Quantum energy of scalar vibrations on a three-dimensional net with coordination 6 and 8 at T = 1/4

The infinite net has sites A and B in each cell (r₁,r₂,r₃). The bonds are A–A(1,0,0), A–A(1,0,−1), A–B, A–B(0,−1,0), A–B(0,0,−1), A–B(0,−1,−1), B–B(1,0,0) and their translates, where a bare letter means cell 0. Each site has one displacement u, with mass 1 on A and 4 on B. Bonds have energy ½κ(u − u′)², with κ = 1 on every bond. With ħ and Boltzmann's constant 1, bound W, the excess of the quantum over the classical mean energy per mode.

Bounds are rounded outwards (lower ones down, upper ones up), and the gaps between them come from the printed numbers.

W is the mean of g = T(y coth y − 1), y = 2√x, over the eigenvalues x = ω² of D, the matrix of force constants with each row divided by the mass of its site. As a sum of 2Tx/(x + ν²) over Matsubara frequencies ν, g(x) has derivatives of alternating sign. The absolute entries of D map the site weights (4, 1) to (52, 6), at most 13 times as much, so x ≤ 13.

Site A has four springs to mass 4 and four springs to mass 1, so Dᵢᵢ = 8 and (D²)ᵢᵢ = 8² + 4×1/4 + 4×1 = 69.
Site B has two springs to mass 4 and four springs to mass 1, so Dᵢᵢ = 3/2 and (D²)ᵢᵢ = (3/2)² + 2×1/16 + 4×1/4 = 27/8.

For k = 0, 1, …, the moments mₖ = ⟨xᵏ⟩ begin 1, 19/4, 579/16, 10247/32, 770531/256, 15052237/512, 605975175/2048. The means of (13 − x)xᵏ begin 33/4, 409/16, 4807/32, 295157/256, 4981569/512, 176741149/2048.

A Gauss, Radau or Lobatto rule replaces the spectrum by a few weighted nodes with the same moments up to order K, fixing none, one or both ends of x's range as nodes. The others are the roots of a polynomial that is orthogonal under the weight which vanishes at those ends. The rule integrates a Hermite interpolant of g, whose remainder has one sign, so rules with a node at 0 give lower bounds and the others upper bounds.
K = 1: Lobatto gives (33/52) g(0) + (19/52) g(13), so W ≥ 0.567.
   Gauss gives g(19/4), so W ≤ 0.841.
K = 2: Radau gives (218/579) g(0) + (361/579) g(579/76), so W ≥ 0.704.
   Radau gives 0.8332 g(409/132) + (218/1307) g(13) ≈ 0.5263 + 0.2590, so W ≤ 0.786.
K = 3: Lobatto gives 0.3000 g(0) + 0.61065 g(4807/818) + 0.08935 g(13) ≈ 0 + 0.5876 + 0.1387, so W ≥ 0.726.
   Gauss, from the roots of 3488x² − 37972x + 54145, gives 0.5923 g(1.687) + 0.4077 g(9.199) ≈ 0.2409 + 0.5164, so W ≤ 0.758.
K = 4: Radau, from the roots of 866320x² − 11096252x + 26133413, gives 0.18276 g(0) + 0.48206 g(3.111) + 0.33518 g(9.698) ≈ 0 + 0.305 + 0.438, so W ≥ 0.743.
   Radau, from the roots of 2399696x² − 23232220x + 28290217, gives 0.5385 g(1.428) + 0.4253 g(8.253) + 0.03623 g(13) ≈ 0.193 + 0.505 + 0.056, so W ≤ 0.754.

Gaps are relative to the last row's midpoint, W ≈ 0.751, and some odd K are skipped.
K | W ≥ | W ≤ | gap/W
5 | 0.7482 | 0.7520 | 0.51%
6 | 0.7505 | 0.7517 | 0.16%
7 | 0.75094 | 0.75138 | 0.059%
8 | 0.75112 | 0.75130 | 0.024%
10 | 0.751190 | 0.751220 | 0.0040%
12 | 0.7512079 | 0.7512120 | 0.00055%
14 | 0.75120969 | 0.75121044 | 0.00010%
These rules and 16 exact moments took 0.1 s. The Wigner–Kirkwood series begins 19/12 − 193/60 + 10247/945 − 770531/18900 ≈ −31.56, with growing terms. At K = 8, knowing only x ≤ 26 gives W ≤ 0.75134, and having no ceiling W ≤ 0.75138, which multiply the gap by 1.2 and 1.4.

Taking diagonal elements on A alone, with moments 1, 8, 69, 1251/2, 47265/8, 924323/16, …, bounds its kinetic energy per coordinate: 0.69821422 ≤ ⟨p²/2m⟩ ≤ 0.69821436, where classically it is 1/8.